Lowest level of a quantum-well structure with 500 meV barriers

In this cross-section the outer rectangles reach to infinity. The inner columns are 3, 4 and 5 nm wide, and the inner rows, from the top, 5 and 5 nm high.

  1    2    3    4    5
  6    7    8   [9]  10
 11  [12] [13] [14]  15
 16  [17]  18   19   20

Brackets mark the well material, with V = 0 and effective mass m = 0.04. Elsewhere V = 500 meV and m = 0.08. Bound the lowest level E of −∇·c∇ + V in the plane, where c = (38.1/m) meV·nm², and its binding energy below the continuum of the quantum wells. Then bound the probabilities of some well-occupied rectangles.

Bounds, including those on the binding energy and probabilities, are rounded outwards (lower ones down, upper ones up). Gaps, binding energies and the probabilities' ranges come from the printed bounds.

In meV and nm, c = 952.5 in the well and 476.3 outside. Motion along any one column or row costs at least that line's one-dimensional lowest level ε.

line | well widths | ε ≥
column 1, 6, 11, 16 | no well | 500
column 2, 7, 12, 17 | unbounded | 0
column 3, 8, 13, 18 | 5 nm | 121.8
column 4, 9, 14, 19 | 10 nm | 49
column 5, 10, 15, 20 | no well | 500
row 1, 2, 3, 4, 5 | no well | 500
row 6, 7, 8, 9, 10 | 5 nm | 121.8
row 11, 12, 13, 14, 15 | 12 nm | 37.3
row 16, 17, 18, 19, 20 | 3 nm | 207

The outermost lines put the continuum's edge between 207.035 and 207.036. With ε as the potential along the other axis, and the smaller c throughout, the adiabatic bound is E ≥ 95.5 by columns and 90.5 by rows. Hard walls around a 12×5 nm rectangle give E ≤ 952.5×169π²/3600 ≤ 441.4, too high to show binding.

Hersch's method gives each shared border its own number p, and adds p∫ψ² over that border to the energy on one side and −p∫ψ² on the other, which changes nothing in total. Each rectangle then separates into intervals with these Robin coefficients at their ends (c∂ψ/∂n + pψ = 0), and E is at least the lowest rectangle's level. The table gives each interval's two coefficients and its ground state, with rounded constants and coordinates measured within the rectangle, and adds up the exact levels, each rounded down.

rectangle | x ends: ground state | y ends: ground state | level ≥
1 | (open, −25): exp(0.0525x) | (−420, open): exp(−0.882y) | 500 − 1.4 − 370.4 = 128.2
2 | (25, −275): cosh(0.604x + 0.087) | (−310, open): exp(−0.651y) | 500 − 173.7 − 201.8 = 124.5
3 | (275, −395): cosh(0.830x + 0.86) | (−140, open): exp(−0.294y) | 500 − 328.0 − 41.2 = 130.8
4 | (395, 300): sin(0.418x + 0.47) | (−465, open): exp(−0.976y) | 500 + 83.1 − 454.1 = 129.0
5 | (−300, open): exp(−0.630x) | (−295, open): exp(−0.619y) | 500 − 189.0 − 182.8 = 128.2
6 | (open, −325): exp(0.682x) | (−270, 420): sinh(0.566(5−y) + 0.76) | 500 − 221.8 − 152.7 = 125.5
7 | (325, 35): sin(0.405x + 0.54) | (−465, 310): cosh(0.976(5−y) + 0.80) | 500 + 78.0 − 454.1 = 123.9
8 | (−35, −270): cosh(0.581x − 0.13) | (−315, 140): cosh(0.662(5−y) + 0.48) | 500 − 160.9 − 208.8 = 130.3
9 | (270, 435): cos(0.331x − 0.71) | (−85, 465): sin(0.146(5−y) + 0.29) | 104.1 + 20.4 = 124.5
10 | (−435, open): exp(−0.913x) | (−10, 295): sin(0.226(5−y) + 0.35) | 500 − 397.4 + 24.2 = 126.8
11 | (open, −445): exp(0.934x) | (70, 270): sin(0.305(5−y) + 0.49) | 500 − 415.9 + 44.3 = 128.4
12 | (445, −130): sin(0.186x + 0.38) | (190, 465): sin(0.313(5−y) + 0.57) | 33.0 + 93.5 = 126.5
13 | (130, −25): cos(0.144x − 0.76) | (370, 315): cos(0.330y − 0.87) | 19.8 + 103.9 = 123.7
14 | (25, 435): sin(0.239(5−x) + 0.48) | (445, 85): sin(0.272y + 0.53) | 54.6 + 70.5 = 125.1
15 | (−435, open): exp(−0.913x) | (280, 10): sin(0.250y + 0.40) | 500 − 397.4 + 29.8 = 132.4
16 | (open, −415): exp(0.871x) | (open, −70): exp(0.147y) | 500 − 361.7 − 10.3 = 128.0
17 | (415, 180): cos(0.413x − 0.81) | (open, −190): exp(0.199y) | 162.8 − 38.0 = 124.8
18 | (−180, −50): cosh(0.423(4−x) − 0.25) | (open, −370): exp(0.777y) | 500 − 85.3 − 287.5 = 127.2
19 | (50, 315): sin(0.297(5−x) + 0.42) | (open, −445): exp(0.934y) | 500 + 42.1 − 415.9 = 126.2
20 | (−315, open): exp(−0.661x) | (open, −280): exp(0.588y) | 500 − 208.4 − 164.7 = 126.9

Hence E ≥ 123.7, set by rectangle 13. Subdividing tightens this. Each row below uses the optimal p on its grid for the lower bound, and Rayleigh–Ritz with piecewise biquadratic functions for the upper one. Those end in exponential tails.

parts per inner side | per open side | numbers p | lower | upper | gap/binding | time
1 | 1 | 31 | 125.0 | 140.9 | 20% | 9 ms
2 | 2 | 142 | 127.9 | 130.2 | 3.0% | 30 ms
4 | 4 | 604 | 128.95 | 129.47 | 0.67% | 90 ms
8 | 8 | 2488 | 129.25 | 129.39 | 0.18% | 0.4 s
16 | 17 | 10676 | 129.343 | 129.376 | 0.042% | 2.8 s

It binds by 77.659 to 77.693 meV (the table divides by the first), where the adiabatic bound allows 111.6 and the certificate 83.4.

Add a potential ±v where the ground state has probability P. As a trial state it gives E(±v) ≤ E ± vP, so with E ≤ 129.376, Hersch's lower bounds on E(+v) and E(−v) confine P.

place | v | E(+v) ≥ | E(−v) ≥ | proved range of P | best trial state
14 | 5 | 130.933 | 127.536 | 31.1% to 36.8% | 34.0%
13 | 5 | 130.601 | 127.877 | 24.5% to 30.0% | 27.2%
9 | 5 | 130.162 | 128.308 | 15.7% to 21.4% | 18.5%
12 | 5 | 129.652 | 128.846 | 5.5% to 10.6% | 8.0%
the barrier | 5 | 129.753 | 128.758 | 7.5% to 12.4% | 10.0%